The Hartree–Fock weight in 4-chlorophenol, from energy moments

4-Chlorophenol, C₆H₅ClO, is the planar ring C(OH)–CH–CH–C(Cl)–CH–CH, numbered 1 to 6 in that order, with O7 on C1 and Cl8 on C4. The ring atoms lie on a circle in the yz plane, with z pointing from its centre to C1 and numbers increasing from +z towards +y, and outside bonds are radial (120° angles within substituents, O–H turned towards the next ring atom). It has C1–C2 = 1.41, C2–C3 = 1.40, C3–C4 = 1.40, C4–C5 = 1.40, C5–C6 = 1.40, C6–C1 = 1.40, C1–O7 = 1.35, C4–Cl8 = 1.75, O–H = 0.97 and C–H = 1.09 Å. Ĥ is the Coulomb Hamiltonian of 10 π electrons (56 more are frozen) in 8 orbitals: π₁² π₂² π₃² π₄² π₅² of Hartree–Fock (RHF) in cc-pVDZ, and the 3 virtual π combinations closest to the STO-3G space. Its rounded integrals define a finite-basis problem, not the continuum one. Energies are in mEh, with totals counted from E(RHF) = −764.502 Eh. The Fock levels are π₁ −599 (61% on O7), π₂ −528 (34% on Cl8), π₃ −451 (53% on Cl8), π₄ −354 (26% each on C2 and C6), π₅ −313 (26% on C4), π₆ 219 (31% on C5), π₇ 227 (32% on C1) and π₈ 445 (19% on C1). Percentages are uncertified weights of orbitals on atoms and, below, of vectors in excitations i → a of the RHF determinant (only the largest are listed).

ψ is the lowest of 1176 ¹A′ states (in Cs), with energy E₀. Bound w = |⟨Φ|ψ⟩|², for the RHF determinant Φ, from its Lanczos coefficients a_k (diagonal) and b_k, which encode its energy moments, and a sharp floor under the second level. Bounds are rounded outwards. Widths are taken from the printed bounds; other table entries, intermediate steps and diagnostics use unrounded values.

As exceptions, (V/D)², the share of the variance and the share of the slack come from the printed numbers.

The second ¹A′ level (44% π₅ → π₆), rounded down, is β = 169. A verified Cholesky factorization of Ĥ − β plus a rank-one term proves that only ψ lies below it (this step needs the whole matrix, and is not timed below). So w is Φ's whole weight below 169. These are the heaviest excitations in ψ, each with the norm V and mean energy D of its part of ĤΦ, and the first-order weight (V/D)² (all uncertified):
excitation | coupling V | energy D | (V/D)² | weight in ψ
π₄ π₅ → π₆ π₇ | 91 | 747 | 0.015 | 0.021
π₄² → π₆² | 79 | 664 | 0.014 | 0.016
π₅² → π₇² | 66 | 641 | 0.011 | 0.013
π₃ π₄ → π₆ π₈ | 56 | 1154 | 0.0024 | 0.0052
π₂ π₄ → π₆ π₈ | 48 | 1191 | 0.0016 | 0.0039

Their V² make up 47% of the variance, b₁² = 227.91². With a₁ = 0, Cantelli's inequality gives w ≥ 169²/(169² + 227.91²) ≈ 0.354. Next, a₂ = 868.28, so the Ritz values are 434.14 ∓ √(434.14² + 227.91²) = −56.19 and 924.47. As E₀ is below the first, averaging (Ĥ − 924.47)² in Φ gives w ≤ (227.91² + 924.47²)/980.66² ≈ 0.943 (Gauss). For the other side, the pivots of the Lanczos matrix minus β start from d₁ = −169, with d₂ = 868.28 − 169 + 227.91²/169 = 1006.6. Closing the chain with a* = β + b₂²/d₂ = 169 + 409.38²/1006.6 = 335.5 makes β an eigenvalue, with the levels −91.6, 169 and 1126.3 (Gauss–Radau) and the lowest eigenvector (1, −0.4017, 0.3851). No spectrum with these moments has less weight below β (Chebyshev–Markov–Stieltjes), so w ≥ 1/(1 + 0.4017² + 0.3851²) ≈ 0.763.

Repeating this for 8 steps (11 ms to find a_k and b_k), the lowest levels also enclose E₀ (Lehmann, Ritz). The last column uses the uncertified w = 0.90790:
k | a_k | b_k | d_k | a* | E₀ ≥ | E₀ ≤ | w ≥ | w ≤ | width/(1 − w)
1 | 0 | 228 | −169 | −138 | −307.4 | 0 | 0.354 | 1 | 7.0
2 | 868 | 409 | 1007 | 335 | −91.6 | −56.1 | 0.763 | 0.943 | 2.0
3 | 1264 | 645 | 929 | 617 | −72.9 | −64.4 | 0.860 | 0.920 | 0.65
4 | 1790 | 713 | 1173 | 603 | −68.3 | −66.3 | 0.894 | 0.912 | 0.20
5 | 1918 | 797 | 1316 | 652 | −67.18 | −66.72 | 0.9040 | 0.9087 | 0.051
6 | 2518 | 939 | 1866 | 642 | −66.879 | −66.789 | 0.9071 | 0.9082 | 0.012
7 | 2100 | 1166 | 1458 | 1101 | −66.835 | −66.804 | 0.90766 | 0.90805 | 0.0042
8 | 2439 | 1270 | 1338 | 1375 | −66.825 | −66.811 | 0.90779 | 0.90798 | 0.0021

At k = 3, 80% of the slack is in the lower bound, whose spectrum puts 0.085 at 169. The true second level has 2.2×10⁻⁷, and the heaviest excited levels have 0.030 at 470 (22% π₂ → π₇), 0.0064 at 477 (55% π₂ → π₆) and 0.013 at 479 (41% π₂ → π₇), uncertified. Lowering β to 51 or −20 would leave w ≥ 0.744 or 0.368. Knowing E₀ = −66.82 would give Eckart's w ≥ 169/235.82 ≈ 0.716, and Gordon's w ≤ 1/(1 + (66.82/227.91)²) ≈ 0.921, and then [0.881, 0.911] at k = 2, [0.9016, 0.9084] at k = 3 and [0.9065, 0.9081] at k = 4.